Closed-form bounds for a C₂₄H₁₈ hydrocarbon with four hexagons in the Hubbard model

The molecule is C₂₄H₁₈, with the SMILES C(=Cc1ccc2c(-c3ccccc3)cccc2c1)c1ccccc1. Its 24 carbons, numbered in that order, have one π orbital each, and the 27 bonds are 1–2–…–13, 14–15–16–17–18, 19–20–21–22–23–24, 1–19, 3–18, 6–17, 7–14, 8–13 and 19–24. The Hamiltonian is H = −t Σ hᵢⱼ + U Σ nᵢ↑nᵢ↓, where hᵢⱼ = Σσ (c†ᵢσ cⱼσ + h.c.) hops along a bond. Here t = 1 and U = 2, so energies are in units of t.

We bracket E₀, the lowest energy of this finite lattice model with 24 π electrons, from the bond graph and its spectrum. Working figures are rounded, while bounds come from interval arithmetic.

Bounds are rounded outwards (lower ones down, upper ones up), and working figures to the nearest. Gaps and percentages come from the printed bounds, and a percentage after “at least” is rounded down.

The graph is bipartite, with the 12 atoms 1, 3, 5, 7, 9, 11, 13, 15, 17, 20, 22 and 24 on one sublattice and 12 on the other, so by Lieb's theorem the ground state has spin 0. Its adjacency matrix A has no zero eigenvalues, and the eigenvalues are ±x, where y = x² solves y¹² − 27y¹¹ + 315y¹⁰ − … + 144 = 0. So x = 2.4337, 2.1753, 2.0710, 1.7935, 1.4142 (twice), 1.1260, 1 (three times), 0.6141 and 0.4413. Dropping the repulsion gives E₀ ≥ −2Σx ≥ −32.967.

At half filling the repulsion equals Σ(nᵢ − 1)². Give each atom all of its repulsion and half of each hop. Its d neighbours act as one orbital with hopping √d/2, so that star's lowest energy is 0.5 − √(0.25 + d). With 18 of degree 2 and six of degree 3, E₀ ≥ −18×1.0000 − 6×1.3028 = −25.8168.

Langer and Mattis's bound splits H − 12 by spin, into two copies of Tσ + 0.5Σsᵢ(nᵢσ − ½), where Tσ is one spin's hopping and sᵢ = 2nᵢ,−σ − 1 = ±1 is conserved. With s the diagonal matrix of those signs, each is at least −½tr√(A² + 0.25 − 0.5(As + sA)). Changing sign on one sublattice reverses only the last term, so by concavity it can be dropped:
E₀ ≥ 12 − tr√(A² + 0.25) ≈ 12 − 2(2.4845 + 2.2320 + 2.1305 + 1.8619 + 2×1.5000 + 1.2320 + 3×1.1180 + 0.7919 + 0.6669) = −23.5074, and the certified bound is E₀ ≥ −23.508.

From above, the free determinant has double occupancy 1/4 on each atom, so E₀ ≤ 12 − 2Σx ≤ −20.966.

The free determinant Φ can also be mixed with Σ(nᵢ↑ − ½)(nᵢ↓ − ½)Φ. Φ's bond orders pᵢⱼ = (sign A)ᵢⱼ are 0.817 (1–2), 0.432 (1–19), 0.435 (2–3), 0.545 (3–4), 0.651 (3–18), 0.736 (4–5), 0.556 (5–6), 0.518 (6–7), 0.516 (6–17), 0.385 (7–8), 0.663 (7–14), 0.614 (8–9), 0.678 (9–10), 0.659 (10–11), 0.618 (14–15), 0.714 (15–16), 0.547 (16–17), 0.569 (17–18), 0.601 (19–20), 0.681 (20–21) and 0.656 (21–22) up to symmetry. Before rounding, they have Σp⁴ = 4.3933 over all pairs and Σp³ = 6.5832 over bonds. By Wick's theorem the new state has norm² v = (24 + 2×4.3933)/16 = 2.0492, and lies (32.9666 + 2×6.5832)/(4v) = 5.6282 above Φ. This two-state mixture has about −20.9666 + 2.8141 − √(2.8141² + 4v), and gives E₀ ≤ −22.166.

With the two-state mixture, −23.508 ≤ E₀ ≤ −22.166, a gap of 6.1% of that state's binding energy from separate atoms. A matrix-product state of bond dimension 200 reaches −22.553, so at least 28% of that gap is on the upper side. Redoing the closed-form constructions at other U gives:

U | E₀ ≥ | ≤ free determinant | ≤ two-state mixture | gap to the best of these
0.25 | −31.510 | −31.466 | −31.489 | 0.067%
0.5 | −30.139 | −29.966 | −30.056 | 0.28%
1 | −27.643 | −26.966 | −27.309 | 1.2%
3 | −20.277 | −14.966 | −17.286 | 17%
4 | −17.716 | −8.966 | −12.532 | 41%